Temple and Schur bounds for Mn₄ as a triangle with a dangling site

All 4 sites are Mn³⁺ (s = 2). H = Σ J Sᵢ·Sⱼ over 4 bonds (model values, cm⁻¹):
J = 8 on 1–3
J = −8 on 1–2
J = 6 on 2–3
J = 5 on 3–4
Bound E(S), the lowest energy of total spin S, and find the ground state's spin.

Bounds are rounded outwards (lower ones down, upper ones up), and the squared elements w and the terms of Schur's sum are rounded up. Errors and differences come from the printed numbers.

With S(…) summing spins, H is H₀ = −8 S₁·S₂ + 6 S(1,2,4)·S₃ plus V = 2 S₁·S₃ − S₃·S₄. If S(1,2) and S(1,2,4) have spins a and b, H₀ has Kambe's levels ε = −4 a(a+1) − 3 b(b+1) + 3 S(S+1) + 30. Piece by piece,
  2 S₁·S₃ ≥ −2×2×(2 + 1) = −12
  −S₃·S₄ ≥ −2×2 = −4
So V ≥ −12 − 4 = −16.

By Weyl, a sector's nth level is at least its nth ε − 16; ρ is this bound for n = 2. Its first Kambe state has ⟨H⟩ = η ≥ E, where each bond of V adds J × projection factors × the dot product of the groups it joins. V's squared elements w to other states follow from 6j symbols, and only nonzero ones are listed. Temple gives E ≥ η − Σw/(ρ − η) if η < ρ. The Schur complement gives E ≥ L if L < ρ and Σ w/(ε − 16 − L) ≤ η − L.

S = 4, 15 multiplets: (a, b) = (4, 6) at ε = −116, (4, 5) at −80, (4, 4) at −50, (3, 5) at −48, …
  η = −116 + 2×(1/3)×(−14) − 1×(1/3)×(−14) = −362/3, between −120.6667 and −120.6666, and ρ = −96.
  To (4, 5) at −80: w = (2 + 2×1)²×52/99 < 8.405
  To (3, 5) at −48: w = 2²×52/33 < 6.304
  Temple: E ≥ −120.6667 − 14.709/24.6666 ≥ −121.264.
  Schur: L = −121.112 works, as 8.405/25.112 + 6.304/57.112 ≤ 0.3348 + 0.1104 = 0.4452 ≤ 0.4453.

S = 3, 17 multiplets: (a, b) = (4, 5) at ε = −104, (4, 4) at −74, (3, 5) at −72, (4, 3) at −50, …
  η = −104 + 2×(11/30)×(−12) − 1×(4/15)×(−12) = −109.6, and ρ = −90.
  To (4, 4) at −74: w = (2 + 2×1)²×21/25 = 13.44
  To (3, 5) at −72: w = 2²×12/25 = 1.92
  To (3, 4) at −42: w = 2²×33/25 = 5.28
  Temple: E ≥ −109.6 − 20.64/19.6 ≥ −110.654.
  Schur: L = −110.444 works, as 13.44/20.444 + 1.92/22.444 + 5.28/52.444 ≤ 0.6575 + 0.0856 + 0.1007 = 0.8438 ≤ 0.844.

Diagonalization certifies −120.97934 ≤ E(4) ≤ −120.97933. Errors from that upper end, relative to η − E ≈ −120.6666 + 120.97933 = 0.31273, with Schur and Ritz keeping the lowest Kambe states exactly:
  Weyl: ≥ −132 (3524%)
  Temple: ≥ −121.264 (91%)
  1 state: ≥ −121.112 (42%), ≤ −120.6666 (100%)
  2 states: ≥ −121.001 (6.9%), ≤ −120.892 (28%)
  3 states: ≥ −121.000 (6.6%), ≤ −120.895 (27%)
  5 states: ≥ −120.97959 (0.083%), ≤ −120.9778 (0.49%)
  9 states: ≥ −120.97934 (<0.01%), ≤ −120.97933 (<0.01%)
With the true second level, about −84.49, in place of ρ, Temple's formula would give −120.6666 − 14.709/36.1766 ≈ −121.073, an error of 30%.

For other spins Weyl gives E(2) ≥ −108 from (4, 4), E(5) ≥ −102 from (4, 6), E(1) ≥ −96 from (4, 3), and no less for the rest. So S = 4 is lowest, by between −110.444 + 120.97933 = 10.53533 and −109.6 + 120.97934 = 11.37934 cm⁻¹.